Casimir inequalities for the spin-½ Heisenberg ladder with unequal legs

Each cell n ∈ ℤ has spins aₙ and bₙ of length ½ (ħ = 1), and

H = Σₙ [aₙ·aₙ₊₁ − bₙ·bₙ₊₁ + 2 aₙ·bₙ].

Bound the ground-state energy per cell, e, in exact rationals by adding angular momenta.

Averaged over n, let x = ⟨aₙ·aₙ₊₁⟩, y = ⟨bₙ·bₙ₊₁⟩ and z = ⟨aₙ·bₙ⟩, so that e = x − y + 2z. A block here is two groups of spins, with one coupling inside each and one between them. The pairs in a group of total length A add up to [A(A + 1) − Σs(s + 1)]/2, and groups of lengths A ≥ B have a scalar product in [−B(A + 1), AB]. A block's lowest level, averaged over its images under the lattice's symmetries, is a linear inequality on the means, and a linear program combines these.

Single bonds give x ≥ −3/4, y ≤ 1/4 and z ≥ −3/4, so e ≥ −3/4 − 1/4 − 3/2 = −5/2 = −2.5.

Blocks of three spins:
- a₁·(b₁ + a₂) ≥ −½×(1 + 1), so x + z ≥ −1 (the last optimum had −3/2).
Then e = (x + z) − y + z ≥ −1 − 1/4 − 3/4 = −2. An optimal point is x = −1/4, y = 1/4, z = −3/4. Such blocks of four, five or six gain nothing in x, y and z alone.

Bring in the uncoupled p = ⟨aₙ·bₙ₊₁ + bₙ·aₙ₊₁⟩/2, which must cancel in the end:
- (a₁ + b₁ + a₂)² ≥ 3/4 (spin ½ or more) puts its three pairs' sum at or above (3/4 − 3×3/4)/2, so x + z + p ≥ −3/4.
- With a₂ + b₂ of length 0 or 1, −2 b₁·(a₂ + b₂) + a₂·b₂ is at least 0 − 3/4 = −3/4 or −1 + 1/4 = −3/4, so −2y + z − 2p ≥ −3/4.
Then e = (x + z + p) + (1/2)(−2y + z − 2p) + (1/2)z ≥ −3/4 − 3/8 − 3/8 = −3/2 = −1.5. An optimal point is x = 1/4, y = 1/4, z = −3/4, p = −1/4.

All two-group blocks of up to six among seven consecutive spins (ordered a₁, b₁, a₂, …), with 10 unknowns, stay at −3/2. The uncoupled p was picked with hindsight, by trying subsets of the means in this program's certificate.

From above, take products of blocks in which two groups at full length are coupled to their least total spin. The projection theorem gives the moments, and a bond between blocks has their product. Periods of 1, 2, 3 and 4 cells were searched.
- Single spins, repeated every cell: point a₁ up and b₁ down. Then x = 1/4, y = 1/4 and z = −1/4, so e ≤ −1/2 = −0.5.
- Pairs, repeated every cell: couple a₁ with b₁ to a singlet, so that ⟨a₁·b₁⟩ = −3/4. Then x = 0, y = 0 and z = −3/4, so e ≤ −3/2 = −1.5.

The bounds meet: e = −3/2 exactly, and the last trial state is a ground state. Every ground state has z = −3/4, x + z + p = −3/4 and −2y + z − 2p = −3/4.

With coupling J on the z bonds, e = x − y + Jz. Keep to coupled pairs. Other blocks then matter too:
- a₂·(a₁ + a₃) ≥ −½×(1 + 1), so x ≥ −1/2.
- a₂·(a₁ + b₂ + a₃) ≥ −½×(3/2 + 1), so 2x + z ≥ −5/4.

J | optimal x, y, z | e ≥
0 to 1/2 | −1/2, 1/4, −1/4 | −3/4 − (1/4)J
1/2 to 4 | −1/4, 1/4, −3/4 | −1/2 − (3/4)J